Casimir bounds for a Heisenberg magnet in a field on a graph of five sites and five bonds

Site i has spin sᵢ and spin vector Sᵢ (ħ = 1). Enclose the lowest eigenvalue E₀ of
  (a) H = S₁·S₂ + S₁·S₃ + S₂·S₄ + S₃·S₄ + S₄·S₅ − 4Σᵢ Sᵢᶻ, with spin 2 on sites 1, 2, 3 and 4; 1 on site 5
  (b) H = S₁·S₂ + S₁·S₃ + S₂·S₄ + S₃·S₄ + S₄·S₅ − (3/2)Σᵢ Sᵢᶻ, with all spins 1/2

(a) Giving each term its own lowest eigenvalue, E₀ ≥ −63. Larger blocks can do better, and the addition of angular momenta solves some of them.

If the spins of two groups of sites add up to p ≥ q, the scalar product of their spin vectors is at least −q(p + 1). Two groups of sites whose spins add up to p and q have, at total spin S, a scalar product of at least [S(S+1) − p(p+1) − q(q+1)]/2. When a block's field μ equals one of its allowed values of S, S(S+1)/2 − μS is least there. Allowing single bonds to take shares of the field, write H as the sum of the left sides in
  4(−S₅ᶻ) ≥ −4
  S₁·S₂ − 2(S₁ + S₂)ᶻ ≥ (6 − 2·6)/2 − 4 = −7
  S₁·S₃ − 2(S₁ + S₃)ᶻ ≥ −7
  S₂·S₄ − 2(S₂ + S₄)ᶻ ≥ −7
  S₃·S₄ − 2(S₃ + S₄)ᶻ ≥ −7
  S₄·S₅ ≥ −1·3 = −3
The shared terms add up: −1·2 − 1·2 = −4 for S₁ᶻ, S₂ᶻ, S₃ᶻ, S₄ᶻ. So E₀ ≥ −35.

Allowing stars (a site with some of its neighbours), write H as the sum of the left sides in
  −S₅ᶻ ≥ −1
  S₁·S₂ − 2(S₁ + S₂)ᶻ ≥ −7
  S₁·S₃ − 2(S₁ + S₃)ᶻ ≥ −7
  (1/4)[S₂·S₄ − 2(S₂ + S₄)ᶻ] ≥ (1/4)[(6 − 2·6)/2 − 4] = −7/4
  (1/4)[S₃·S₄ − 2(S₃ + S₄)ᶻ] ≥ −7/4
  (1/4)S₄·(S₂ + S₃) ≥ −(1/4)·2·5 = −5/2
  (1/2)[S₄·(S₂ + S₅) − 3(S₂ + S₄ + S₅)ᶻ] ≥ (1/2)[(12 − 6 − 12)/2 − 9] = −6
  (1/2)[S₄·(S₃ + S₅) − 3(S₃ + S₄ + S₅)ᶻ] ≥ −6
Here −1 − (1/2)·3 − (1/2)·3 = −4 for S₅ᶻ; −1·2 − 1·2 = −4 for S₁ᶻ; −1·2 − (1/4)·2 − (1/2)·3 = −4 for S₂ᶻ, S₃ᶻ; 1/4 + 1/4 + 1/2 = 1 for S₂·S₄, S₃·S₄; −(1/4)·2 − (1/4)·2 − (1/2)·3 − (1/2)·3 = −4 for S₄ᶻ; 1/2 + 1/2 = 1 for S₄·S₅. So E₀ ≥ −33.

Allowing bipartite blocks (two groups with every bond between them), write H as the sum of the left sides in
  (3/2)(−S₅ᶻ) ≥ −3/2
  (1/2)[S₁·S₂ − 2(S₁ + S₂)ᶻ] ≥ (1/2)[(6 − 2·6)/2 − 4] = −7/2
  (1/2)[S₁·S₃ − 3(S₁ + S₃)ᶻ] ≥ (1/2)[(12 − 2·6)/2 − 9] = −9/2
  (1/2)[S₄·(S₂ + S₅) − 3(S₂ + S₄ + S₅)ᶻ] ≥ −6
  (1/2)[S₄·(S₃ + S₅) − 2(S₃ + S₄ + S₅)ᶻ] ≥ (1/2)[(6 − 6 − 12)/2 − 4] = −5
  (1/2)[(S₁ + S₄)·(S₂ + S₃) − 3(S₁ + S₂ + S₃ + S₄)ᶻ] ≥ (1/2)[(12 − 2·20)/2 − 9] = −23/2
Here −3/2 − (1/2)·3 − (1/2)·2 = −4 for S₅ᶻ; 1/2 + 1/2 = 1 for S₁·S₂, S₁·S₃, S₂·S₄, S₄·S₅, S₃·S₄; −(1/2)·2 − (1/2)·3 − (1/2)·3 = −4 for S₁ᶻ, S₂ᶻ; −(1/2)·3 − (1/2)·2 − (1/2)·3 = −4 for S₃ᶻ, S₄ᶻ. So E₀ ≥ −32.

For an upper bound, take the state with
  S₂ + S₃ + S₅ (spin 5) and S₁ + S₄ (spin 4) coupled to spin 4 up, with scalar product −15 and ⟨S₁ᶻ⟩ = ⟨S₄ᶻ⟩ = 1/2, ⟨S₂ᶻ⟩ = ⟨S₃ᶻ⟩ = 6/5, ⟨S₅ᶻ⟩ = 3/5
In a group of sites at its largest spin p, Sᵢ acts as sᵢ/p times the group's spin, and an inner bond gives sᵢsⱼ. The moments follow from a rule: if spins p and q are coupled to total spin S with Sᶻ = S, the first has the mean z component [S(S+1) + p(p+1) − q(q+1)]/(2S + 2). This gives ⟨H⟩ = −3 − 3 − 3 − 3 − 3/2 − 4·4 = −59/2 = −29.5.

Hence −32 ≤ E₀ ≤ −29.5, a gap of 8.5% of the trial energy's depth below the spectrum's mean (at 0). Numerically (uncertified) E₀ ≈ −30.0950, so the lower bound has 76% of the slack.

(b) Term by term, E₀ ≥ −15/2.

Allowing single bonds to take shares of the field, write H as the sum of the left sides in
  (3/2)(−S₅ᶻ) ≥ −3/4
  S₁·S₂ − (S₁ + S₂)ᶻ ≥ (2 − 2·(3/4))/2 − 1 = −3/4
  (1/2)S₁·S₃ ≥ −(1/2)·(1/2)·(3/2) = −3/8
  (1/2)[S₁·S₃ − (S₁ + S₃)ᶻ] ≥ (1/2)[(2 − 2·(3/4))/2 − 1] = −3/8
  (1/2)S₂·S₄ ≥ −3/8
  (1/2)[S₂·S₄ − (S₂ + S₄)ᶻ] ≥ −3/8
  S₃·S₄ − (S₃ + S₄)ᶻ ≥ −3/4
  S₄·S₅ ≥ −(1/2)·(3/2) = −3/4
Here −1 − 1/2 = −3/2 for S₁ᶻ, S₂ᶻ; 1/2 + 1/2 = 1 for S₁·S₃, S₂·S₄; −1/2 − 1 = −3/2 for S₃ᶻ, S₄ᶻ. So E₀ ≥ −9/2 = −4.5.

Allowing stars, write H as the sum of the left sides in
  (3/4)[S₁·S₂ − (S₁ + S₂)ᶻ] ≥ (3/4)[(2 − 2·(3/4))/2 − 1] = −9/16
  (3/4)[S₁·S₃ − (S₁ + S₃)ᶻ] ≥ −9/16
  (1/4)S₂·(S₁ + S₄) ≥ −(1/4)·(1/2)·2 = −1/4
  (1/4)S₃·(S₁ + S₄) ≥ −1/4
  (1/4)S₄·(S₂ + S₃) ≥ −1/4
  (1/2)[S₄·(S₂ + S₅) − (3/2)(S₂ + S₄ + S₅)ᶻ] ≥ (1/2)[(15/4 − 3/4 − 2)/2 − 9/4] = −7/8
  (1/2)[S₄·(S₃ + S₅) − (3/2)(S₃ + S₄ + S₅)ᶻ] ≥ −7/8
Here 3/4 + 1/4 = 1 for S₁·S₂, S₁·S₃; −3/4 − 3/4 = −3/2 for S₁ᶻ; −3/4 − (1/2)·(3/2) = −3/2 for S₂ᶻ, S₃ᶻ; 1/4 + 1/4 + 1/2 = 1 for S₂·S₄, S₃·S₄; 1/2 + 1/2 = 1 for S₄·S₅; −(1/2)·(3/2) − (1/2)·(3/2) = −3/2 for S₄ᶻ, S₅ᶻ. So E₀ ≥ −29/8 = −3.625.

Allowing bipartite blocks, write H as the sum of the left sides in
  (9/20)(−S₅ᶻ) ≥ −9/40
  (9/20)[S₁·S₂ − (S₁ + S₂)ᶻ] ≥ (9/20)[(2 − 2·(3/4))/2 − 1] = −27/80
  (9/20)[S₁·S₃ − (S₁ + S₃)ᶻ] ≥ −27/80
  (3/20)[S₄·S₅ − (S₄ + S₅)ᶻ] ≥ (3/20)[(2 − 2·(3/4))/2 − 1] = −9/80
  (1/10)[S₁·(S₂ + S₃) − (3/2)(S₁ + S₂ + S₃)ᶻ] ≥ (1/10)[(15/4 − 3/4 − 2)/2 − 9/4] = −7/40
  (3/10)[S₄·(S₂ + S₅) − (3/2)(S₂ + S₄ + S₅)ᶻ] ≥ (3/10)[(15/4 − 3/4 − 2)/2 − 9/4] = −21/40
  (3/10)[S₄·(S₃ + S₅) − (3/2)(S₃ + S₄ + S₅)ᶻ] ≥ −21/40
  (1/4)S₄·(S₂ + S₃ + S₅) ≥ −(1/4)·(1/2)·(5/2) = −5/16
  (9/20)[(S₁ + S₄)·(S₂ + S₃) − (S₁ + S₂ + S₃ + S₄)ᶻ] ≥ (9/20)[(2 − 2·2)/2 − 1] = −9/10
Here −9/20 − 3/20 − (3/10)·(3/2) − (3/10)·(3/2) = −3/2 for S₅ᶻ; 9/20 + 1/10 + 9/20 = 1 for S₁·S₂, S₁·S₃; −9/20 − 9/20 − (1/10)·(3/2) − 9/20 = −3/2 for S₁ᶻ; −9/20 − (1/10)·(3/2) − (3/10)·(3/2) − 9/20 = −3/2 for S₂ᶻ, S₃ᶻ; 3/20 + 3/10 + 3/10 + 1/4 = 1 for S₄·S₅; −3/20 − (3/10)·(3/2) − (3/10)·(3/2) − 9/20 = −3/2 for S₄ᶻ; 3/10 + 1/4 + 9/20 = 1 for S₂·S₄, S₃·S₄. So E₀ ≥ −3.45.

For an upper bound, take the state with
  S₂ + S₃ (spin 1) and S₁ + S₄ (spin 1) coupled to spin 1 up, with scalar product −1 and ⟨S₁ᶻ⟩ = ⟨S₂ᶻ⟩ = ⟨S₃ᶻ⟩ = ⟨S₄ᶻ⟩ = 1/4
  S₅ᶻ = 1/2
A bond between separate factors of the state gives ⟨Sᵢᶻ⟩⟨Sⱼᶻ⟩. This gives ⟨H⟩ = −1/4 − 1/4 − 1/4 − 1/4 + (1/4)·(1/2) − (3/2)·(3/2) = −25/8 = −3.125.

Hence −3.45 ≤ E₀ ≤ −3.125, a gap of 10% of the trial energy's depth below the spectrum's mean (at 0). Numerically E₀ ≈ −3.2406, so the lower bound has 64% of the slack.